Ising model on the honeycomb lattice, with J₁, J₂, J₃, J₅, J₆ and h

The infinite honeycomb lattice consists of the integer points (x, y) with x − y not divisible by 3, with metric R² = x² + xy + y². Each site has a spin σ = ±1, and H = Σ J σᵢσⱼ − Σ h σᵢ, counting each pair once, with couplings labelled by symmetry class.

class | R² | example | pairs per site
1 | 1 | (1,0) to (0,1) | 3/2
2 | 3 | (2,0) to (0,1) | 3
3 | 4 | (−1,0) to (1,0) | 3/2
5 | 9 | (−2,0) to (1,0) | 3
6 | 12 | (−2,0) to (0,2) | 3

Bound the ground-state energy per site, E₀, for (J₁, J₂, J₃, J₅, J₆, h) = (8, 3, −2, 1, 1, 21), (5, −2, 3, 2, 1, 8), (4, 1, −1, 1, 1, 24) and (3, 2, 2, 1, 1, 1).

With spatial averages M = ⟨σ⟩ and C = ⟨σᵢσⱼ⟩, the energy per site is E = (3/2)J₁C₁ + 3J₂C₂ + (3/2)J₃C₃ + 3J₅C₅ + 3J₆C₆ − hM. An inequality that holds in every state of a small cluster can be averaged over all the cluster's symmetry images. That makes it a linear constraint on these moments in any configuration, periodic or not. Below, a, b, c, … are the values on a cluster's sites, in order, and brackets give the classes of their pairs. Each step adds a constraint that the last optimum violates, and minimizes E again. The steps were picked from a wider search, with the final certificate known.

For (8, 3, −2, 1, 1, 21), E = −21M + 12C₁ + 9C₂ − 3C₃ + 3C₅ + 3C₆. Term by term, E ≥ −51 at the moments (M, C₁, C₂, C₃, C₅, C₆) = (1, −1, −1, 1, −1, −1).
On the pair a (1,0), b (0,1) [in class 1], L₁ = ⟨(1−a)(1−b)⟩ = 1 − 2M + C₁ ≥ 0. It was −2 at the last optimum; now linear programming gives E ≥ −30 at (0, −1, −1, 1, −1, −1).
On the equilateral triangle a (2,0), b (0,1), c (1,2) [all pairs in class 2], ⟨(a+b+c)²⟩ = 3 + 6C₂ ≥ 1, as the sum is odd, so L₂ = 1 + 3C₂ ≥ 0. It was −2; now E ≥ −24 at (0, −1, −1/3, 1, −1, −1).
On (−1,0), (1,0), (1,2) [ab, bc in class 3; ac in 6], (a−b+c)² ≥ 1 gives L₃ = 1 − 2C₃ + C₆ ≥ 0. It was −2; now E ≥ −21 at (0, −1, −1/3, 0, −1, −1).
On (0,1), (3,1), (0,4) [all pairs in class 5], (a+b+c)² ≥ 1 gives L₄ = 1 + 3C₅ ≥ 0. It was −2; now E ≥ −19 at (0, −1, −1/3, 0, −1/3, −1).
On (2,−2), (−2,0), (0,2) [all pairs in class 6], (a+b+c)² ≥ 1 gives L₅ = 1 + 3C₆ ≥ 0. It was −2; now E ≥ −18 at (0, −1, −1/3, 1/3, −1/3, −1/3).
On (1,0), (2,0), (0,1) [ab, ac in 1; bc in 2], (a+b+c)² ≥ 1 gives L₆ = 1 + 2C₁ + C₂ ≥ 0. It was −4/3; now E ≥ −17 at (1/3, −1/3, −1/3, 1/3, −1/3, −1/3).
On the centred triangle a (1,−1), b (1,0), c (2,0), d (0,1) [ab, bc, bd in 1; ac, ad, cd in 2], ⟨(a+b+c+d−1)²⟩ = 5 − 8M + 6C₁ + 6C₂ ≥ 1, so L₇ = 2 − 4M + 3C₁ + 3C₂ ≥ 0. It was −4/3; now E ≥ −15 at (1, 1, −1/3, 1/3, −1/3, −1/3).
On (−2,0), (1,0) [in class 5], L₈ = ⟨(1−a)(1−b)⟩ = 1 − 2M + C₅ ≥ 0. It was −4/3; now E ≥ −13 at (1/3, −1/3, 1/9, 1/3, −1/3, −1/3).
On the centred triangle a (3,−2), b (−1,0), c (1,0), d (1,2) [ac, bc, cd in 3; ab, ad, bd in 6], ⟨(a+b−c+d−1)²⟩ = 5 − 4M − 6C₃ + 6C₆ ≥ 1, so L₉ = 2 − 2M − 3C₃ + 3C₆ ≥ 0. It was −2/3; now E ≥ −37/3 at (1/3, −1/3, 1/9, 5/9, −1/3, 1/9).
The certificate is E + 37/3 = 3L₁ + (5/6)L₄ + 3L₇ + (1/2)L₈ + L₉, in which no term is negative. From above, a search of periodic cells suggests σ = −1 only at (0,−1), (5,0), (0,1), (2,1), (1,3), (1,5), with periods (3,3), (−3,6) (18-site 3×3 cell). Per cell 18 of 27, 24 of 54, 6 of 27, 36 of 54 and 24 of 54 pairs are antiparallel, which matches the optimum, so E₀ = −37/3.
Relative to the ordering energy (a uniformly random configuration’s energy minus this one’s), 37/3, the gap went 314%, 143%, 95%, 70%, 54%, 46%, 38%, 22%, 5.4%, 0, and dropping one constraint reopens it to 18% (L₁), 5.4% (L₄), 32% (L₇), 5.4% (L₈) or 5.4% (L₉). For general couplings the multipliers are (3J₁ − 6J₂)/2 on L₁, (−3J₃ − 6J₆)/2 on L₃, (3J₁ − 2J₂ + J₃ + 6J₅ + 4J₆ − h)/6 on L₄, J₂ on L₇, (2J₂ + h − 3J₁ − J₃ − 4J₆)/2 on L₈ and (J₃ + 4J₆)/2 on L₉. Varying h alone, the proof holds for 20 ≤ h ≤ 26.

For (5, −2, 3, 2, 1, 8), E = −8M + (15/2)C₁ − 6C₂ + (9/2)C₃ + 6C₅ + 3C₆. With L₁ to L₉, E ≥ −21 at (0, −1, 1, −1, −1/3, −1/3).
On (−1,0), (1,0), (2,0) [bc in 1; ab in 3; ac in 5], (a+b+c)² ≥ 1 gives L₁₀ = 1 + C₁ + C₃ + C₅ ≥ 0. It was −4/3; now E ≥ −47/3 at (1/3, −1/3, 1, −1/3, −1/3, −1/3).
On (0,−1), (1,0), (2,1) [ab, bc in 2; ac in 6], (a−b+c)² ≥ 1 gives L₁₁ = 1 − 2C₂ + C₆ ≥ 0. It was −4/3; now E ≥ −35/3 at (1/3, −1/3, 1, −1/3, −1/3, 1).
On (−1,0), (2,0), (0,1) [ac, bc in 2; ab in 5], (a+b−c)² ≥ 1 gives L₁₂ = 1 − 2C₂ + C₅ ≥ 0. It was −4/3, but (1/3, −1/3, 1/3, −1/3, −1/3, −1/3) still reaches −35/3.
On the centred triangle a (−1,0), b (2,0), c (0,1), d (−1,3) [ac, bc, cd in 2; ab, ad, bd in 5], ⟨(a+b−c+d−1)²⟩ = 5 − 4M − 6C₂ + 6C₅ ≥ 1, so L₁₃ = 2 − 2M − 3C₂ + 3C₅ ≥ 0. It was −2/3; now E ≥ −23/2 at (1/2, 0, 1/3, −1, 0, −1/3).
On (−2,0), (0,2) [in class 6], L₁₄ = ⟨(1−a)(1−b)⟩ = 1 − 2M + C₆ ≥ 0. It was −1/3; now E ≥ −34/3 at (1/3, −1/3, 1/3, −5/9, −1/9, −1/3).
On the sites of L₃, (a+b+c)² ≥ 1 gives L₁₅ = 1 + 2C₃ + C₆ ≥ 0. It was −4/9; now E ≥ −45/4 at (1/4, −1/2, 1/3, −1/3, −1/6, −1/3).
On a (1,0), b (2,0), c (0,1), d (0,2) [ab, ac, cd in 1; ad, bc in 2; bd in 3], ⟨(a+b+c+d−1)²⟩ = 5 − 8M + 6C₁ + 4C₂ + 2C₃ ≥ 1, so L₁₆ = 2 − 4M + 3C₁ + 2C₂ + C₃ ≥ 0. It was −1/6; now E ≥ −11 at (1/4, −1/2, 1/2, −1/2, 0, 0).
The certificate is E + 11 = 3L₁₀ + 3L₁₁ + L₁₃ + (3/2)L₁₆. Take σ = −1 only where x − y ≡ 1, 4, 8, 11 mod 15 (10-site cell). Per cell 12 of 15, 8 of 30, 10 of 15, 16 of 30 and 16 of 30 pairs are antiparallel, and the moments are (1/5, −3/5, 7/15, −1/3, −1/15, −1/15), so E₀ = −11.
Relative to the ordering energy, 11, the gap went 91%, 42%, 6.1%, 6.1%, 4.5%, 3.0%, 2.3%, 0, and dropping one constraint reopens it to 8.4% (L₁₀), 8.1% (L₁₁), 6.1% (L₁₃) or 2.3% (L₁₆). The simpler choice of σ = −1 only where x − y ≡ 1, 4, 8, 11 mod 12 (8-site cell) has moments (0, −2/3, 1/3, 0, −1/3, −1/3), so the certificate's nonzero term is L₁₆ = 2/3, and it lies (3/2)·(2/3) = 1 above the lower bound.

For (4, 1, −1, 1, 1, 24), E = −24M + 6C₁ + 3C₂ − (3/2)C₃ + 3C₅ + 3C₆. With L₁ to L₁₆, E ≥ −29/2 at (1, 1, −1/3, 1, 1, 1).
On (2,0), (0,1) [in class 2], L₁₇ = ⟨(1−a)(1−b)⟩ = 1 − 2M + C₂ ≥ 0. It was −4/3; now E ≥ −25/2 at (1/2, 0, 0, 1/3, 0, 0).
On the regular hexagon a (2,0), b (0,1), c (3,1), d (−1,3), e (2,3), f (0,4) [ab, ac, bd, ce, df, ef in 2; ad, ae, bc, bf, cf, de in 5; af, be, cd in 6], ⟨(a+b+c+d+e+f−3)²⟩ = 15 − 36M + 12C₂ + 12C₅ + 6C₆ ≥ 1, so L₁₈ = 7 − 18M + 6C₂ + 6C₅ + 3C₆ ≥ 0. It was −2; now E ≥ −71/6 at (2/3, 1/3, 1/3, 5/9, 1/3, 1/3).
On the centred hexagon a (2,−2), b (0,−1), c (3,−1), d (1,0), e (−1,1), f (2,1), g (0,2) [ab, ac, ad, bd, be, cd, cf, de, df, dg, eg, fg in 2; ae, af, bc, bg, cg, ef in 5; ag, bf, ce in 6], ⟨(a+b+c+d+e+f+g−4)²⟩ = 23 − 56M + 24C₂ + 12C₅ + 6C₆ ≥ 1, so L₁₉ = 11 − 28M + 12C₂ + 6C₅ + 3C₆ ≥ 0. It was −2/3; now E ≥ −117/10 at (3/5, 1/5, 1/3, 7/15, 1/5, 1/5).
The certificate is E + 117/10 = 6L₁ + (6/5)L₈ + (1/2)L₉ + (3/5)L₁₄ + (1/10)L₁₈ + (1/5)L₁₉. Take σ = −1 only where 4x − y ≡ 1, 8, 10, 29 mod 30 (20-site cell). Per cell 12 of 30, 20 of 60, 8 of 30, 24 of 60 and 24 of 60 pairs are antiparallel, which matches the optimum, so E₀ = −117/10.
Relative to the ordering energy, 117/10, the gap went 24%, 6.8%, 1.1%, 0, and dropping one constraint reopens it to 58% (L₁), 1.1% (L₈), 1.7% (L₉), 2.0% (L₁₄), 1.1% (L₁₈) or 1.1% (L₁₉). As C₃ = 7/15 − (4/5)L₈ − (1/3)L₉ + (3/5)L₁₄ + (4/15)L₁₈ − (2/15)L₁₉, any configuration within ε of E₀ has 7/15 − (2/3)ε ≤ C₃ ≤ 7/15 + (8/3)ε.

For (3, 2, 2, 1, 1, 1), E = −M + (9/2)C₁ + 6C₂ + 3C₃ + 3C₅ + 3C₆. With L₁ to L₁₉, E ≥ −13/2 at (0, −1/3, −1/3, −1/3, −1/3, −1/3).
On the regular hexagon a (1,0), b (2,0), c (0,1), d (2,1), e (0,2), f (1,2) [ab, ac, bd, ce, df, ef in 1; ad, ae, bc, bf, cf, de in 2; af, be, cd in 3], ⟨(a+b+c+d+e+f−1)²⟩ = 7 − 12M + 12C₁ + 12C₂ + 6C₃ ≥ 1, so L₂₀ = 1 − 2M + 2C₁ + 2C₂ + C₃ ≥ 0. It was −2/3; now E ≥ −37/6 at (−1/3, −1/3, −1/3, −1/3, −1/3, −1/3).
On a (3,−2), b (1,−1), c (−1,0), d (1,0), e (2,0), f (0,1), g (1,2) [bd, de, df in 1; ab, ae, bc, be, bf, cf, ef, eg, fg in 2; ad, cd, dg in 3; af, bg, ce in 5; ac, ag, cg in 6], ⟨(a+b+c+d+e+f+g)²⟩ = 7 + 6C₁ + 18C₂ + 6C₃ + 6C₅ + 6C₆ ≥ 1, so L₂₁ = 1 + C₁ + 3C₂ + C₃ + C₅ + C₆ ≥ 0. It was −4/3; now E ≥ −25/6 at (0, −5/9, 1/9, −1/9, −1/3, −1/3).
The certificate is E + 25/6 = (1/6)L₄ + (1/2)L₅ + (1/2)L₆ + L₁₀ + (1/2)L₂₀ + (3/2)L₂₁. Take σ = −1 only at (0,−1), (2,0), (−1,1), (0,1), (1,2), (1,3), with periods (3,−3), (3,3) (12-site cell). Per cell 14 of 18, 16 of 36, 10 of 18, 24 of 36 and 24 of 36 pairs are antiparallel, which matches the optimum, so E₀ = −25/6.
Relative to the ordering energy, 25/6, the gap went 56%, 48%, 0, and dropping one constraint reopens it to 2.0% (L₄), 9.6% (L₅), 11% (L₆), 6.4% (L₁₀), 2.7% (L₂₀) or 48% (L₂₁). As C₃ = −1/9 − (1/3)L₄ − (1/18)L₅ − (1/2)L₆ + (5/6)L₁₀ + (1/6)L₂₁, any configuration within ε of E₀ has −1/9 − 2ε ≤ C₃ ≤ −1/9 + (5/6)ε.

The searches whose results were kept took 0.8 s.